Spin-polarized electrons in a Landau level at ν = 1/4 with V₁, V₃ and V₅ repulsion: bounds in the thermodynamic limit

Spin-polarized electrons are restricted to a Landau level of the infinite plane, at filling ν = 1/4. Pairs of relative angular momentum m have the energies V₁ = 1, V₃ = 0.8 and V₅ = 0.6, and the others none. The magnetic length is 1. Bound e, the least energy per particle of a translation-invariant state.

Bounds are rounded outwards (lower ones down, upper ones up). Gaps come from the printed numbers.

Uniform Hartree–Fock has e₀ = 2ν Σ V_m = 1.2. Fourier components b_G of the local filling add Σ b_G² U(G)/(2ν), where U = 4 Σ V_m L_m(G²) exp(−G²/2) = (48/5 − (128/5) G² + (84/5) G⁴ − (68/15) G⁶ + (1/2) G⁸ − (1/50) G¹⁰) exp(−G²/2). These periodic states (the crystals are triangular), averaged over translations, bound e from above. Each shows its first shells with |b_G| > 0.002, with U at the unrounded G, and r collects the other shells and the rounding.
Stripes of wave number 1.1, G ≈ 1.10, 2.20, 3.30: e₀ + 2·[2·0.225²·(−2.070) + 2·0.159²·(−1.199) + 2·0.075²·(−0.702) + r] ≤ 0.643, with r ≈ −0.0005.
Electron crystal, G ≈ 1.35, 2.33, 2.69: e₀ + 2·[6·0.159²·(−1.452) + 6·0.064²·(−1.298) + 6·0.041²·(−1.057) + r] ≤ 0.673, with r ≈ −0.0008.
Two-electron bubbles, G ≈ 0.95, 1.65, 1.90: e₀ + 2·[6·0.154²·(−1.814) + 6·0.041²·(−0.661) + 6·0.009²·(−0.746) + r] ≤ 0.605, with r ≈ −0.0327.
Three-electron bubbles, G ≈ 0.78, 1.35, 1.56: e₀ + 2·[6·0.153²·(−0.498) + 6·0.037²·(−1.452) + 6·0.005²·(−0.814) + r] ≤ 0.965, with r ≈ −0.036.

The pair projector on m has the Fourier transform 4π L_m(q²) exp(−q²/2), with Laguerre's L_m. A positive-definite interaction costs at least its Hartree energy less its self-energy, which for that projector is ν − (−1)^m per particle. Pairs with even m don't occur, so their energies can be changed freely, and the others can be lowered. So use any pair energies w_m with w_m ≤ V_m for odd m and P(x) = Σ w_m L_m(x) ≥ 0 for x = q² ≥ 0. Then e ≥ −(3/4) Σ_even w_m + (5/4) Σ_odd w_m.
With w₀, …, w₁₂ = 1.527, 1, 0.72, 0.499, 0.341, 0.174, 0.143, 0, 0.039, 0, −0.017, −0.001, 0.005, Σ w_m L_m(x) = 4.43 − 7.22 x + 8.75 x²/2! − 7.542 x³/3! + 4.661 x⁴/4! − 2.43 x⁵/5! + 1.823 x⁶/6! − 1.902 x⁷/7! + 1.584 x⁸/8! − 0.875 x⁹/9! + 0.302 x¹⁰/10! − 0.059 x¹¹/11! + 0.005 x¹²/12!. An exact root count shows P ≥ 0, with local minima of 0.0011 at q ≈ 1.34, 0.015 at q ≈ 2.50, 0.076 at q ≈ 3.27, 1.0 at q ≈ 4.02 and 88877 at q ≈ 6.30. So e ≥ (−3/4)·2.758 + (5/4)·1.672 ≥ 0.021.

The table gives the best such bound, with w_m to six places, as more m are used, so its rows are separate certificates that can beat the more coarsely rounded working above. It also describes the dual optimum (uncertified): the rings where P = 0, which carry all its structure factor, and its pairs per particle in each channel, which would be 1/2 without correlations.
m ≤ | e ≥ | gap | first rings, q | pairs, m = 1, 3, … | time
0 | 0.000 | 102% | – | – | 5 ms
2 | 0.000 | 102% | – | – | 70 ms
4 | 0.000 | 102% | – | – | 60 ms
6 | 0.000 | 102% | – | – | 0.3 s
8 | 0.000 | 102% | – | – | 0.3 s
12 | 0.027 | 97% | 1.34, 2.50, 3.30 | 0.03, 0, 0, 3.12 | 0.3 s
20 | 0.052 | 93% | 1.31, 2.25, 2.49 | 0.05, 0, 0, 2.76 | 0.5 s
32 | 0.055 | 92% | 1.31, 2.28, 2.62 | 0.06, 0, 0, 2.73 | 1 s
So 0.055 ≤ e ≤ 0.605, with the lower bound from the row m ≤ 32, whose own certificate isn't printed. Gaps are shares of e₀ − 0.605 = 0.595, and include the trial state's error.

Other fillings, with m ≤ 20:
ν | e ≥ | e ≤ | best state tried
1/6 | 0.000 | 0.107 | electron crystal
1/3 | 0.426 | 0.994 | two-electron bubbles
2/5 | 0.789 | 1.403 | stripes of wave number 1.1
1/2 | 1.376 | 1.965 | stripes of wave number 1.1